Bazley's bounds for two fermions on a ring, with Rydberg-dressed repulsion

Two spin-polarized fermions on a ring have H = ½(p₁² + p₂²) + V, with V = 3/(1 + r⁶) along the chord r, for unit radius. E is the lowest level with total angular momentum 0.

Bounds are rounded outwards (lower ones down, upper ones up). Gaps come from the printed numbers.

Write the state as f(r) times the free state with momenta −1 and 1. On f, H = 1 + K + V, and means ⟨…⟩ have the weight r²(4 − r²)^(1/2) on [0, 2]. Here Krᵏ = ¼k(k + 4) rᵏ − k(k + 1) rᵏ⁻², so Kr² = −6 + 3r². ⟨Krᵏ⟩ = 0 gives ⟨r²⟩ = 2, ⟨r⁴⟩ = 5, ⟨r⁶⟩ = 14, ⟨r⁸⟩ = 42 and ⟨r¹⁰⟩ = 132.

K has eigenfunctions f₀ = 1 and f₁ = 1 − (1/2)r², at 0 and 3, and ⟨f₁²⟩ = ⟨1 − r² + (1/4)r⁴⟩ = 1 − 2 + 5/4 = 1/4. If P projects on the first n, Schwarz's inequality gives Bazley's V ≥ P(PV⁻¹P)⁻¹P. K plus this smaller operator is an n × n matrix with all other levels untouched, so its levels are lower bounds. V⁻¹ = (1 + r⁶)/3 needs
⟨f₀|1 + r⁶|f₀⟩ = ⟨1 + r⁶⟩ = 1 + 14 = 15
⟨f₀|1 + r⁶|f₁⟩ = ⟨1 − (1/2)r² + r⁶ − (1/2)r⁸⟩ = 1 − 1 + 14 − 21 = −7
⟨f₁|1 + r⁶|f₁⟩ = ⟨1 − r² + (1/4)r⁴ + r⁶ − r⁸ + (1/4)r¹⁰⟩ = 21/4.
Normalized, V⁻¹ ≈ [[5.000, −4.667], [−4.667, 7.000]], which is inverted before rounding.
n = 1 gives the level 3/15 ≈ 0.200 < 3, so E − 1 ≥ 0.200.
For n = 2, inverting and adding K gives [[0.5294, 0.3529], [0.3529, 3.3782]], with lowest eigenvalue 1.9538 − √(1.4244² + 0.3529²) ≈ 0.486 < 8, so E − 1 ≥ 0.486.

Rayleigh–Ritz in the same functions gives upper bounds. Here are the bounds on E − 1, with gaps relative to V's shift of this level, about 0.593.
n | lower | upper | gap
1 | 0.200 | 0.767 | 96%
2 | 0.486 | 0.599 | 19%
4 | 0.5877 | 0.5934 | 0.96%
8 | 0.59298 | 0.59309 | 0.019%
16 | 0.593081241 | 0.593081262 | 3.5×10⁻⁶%
32 | 0.59308126173 | 0.59308126174 | 1.7×10⁻⁹%
Altogether 1.59308126173 ≤ E ≤ 1.59308126174.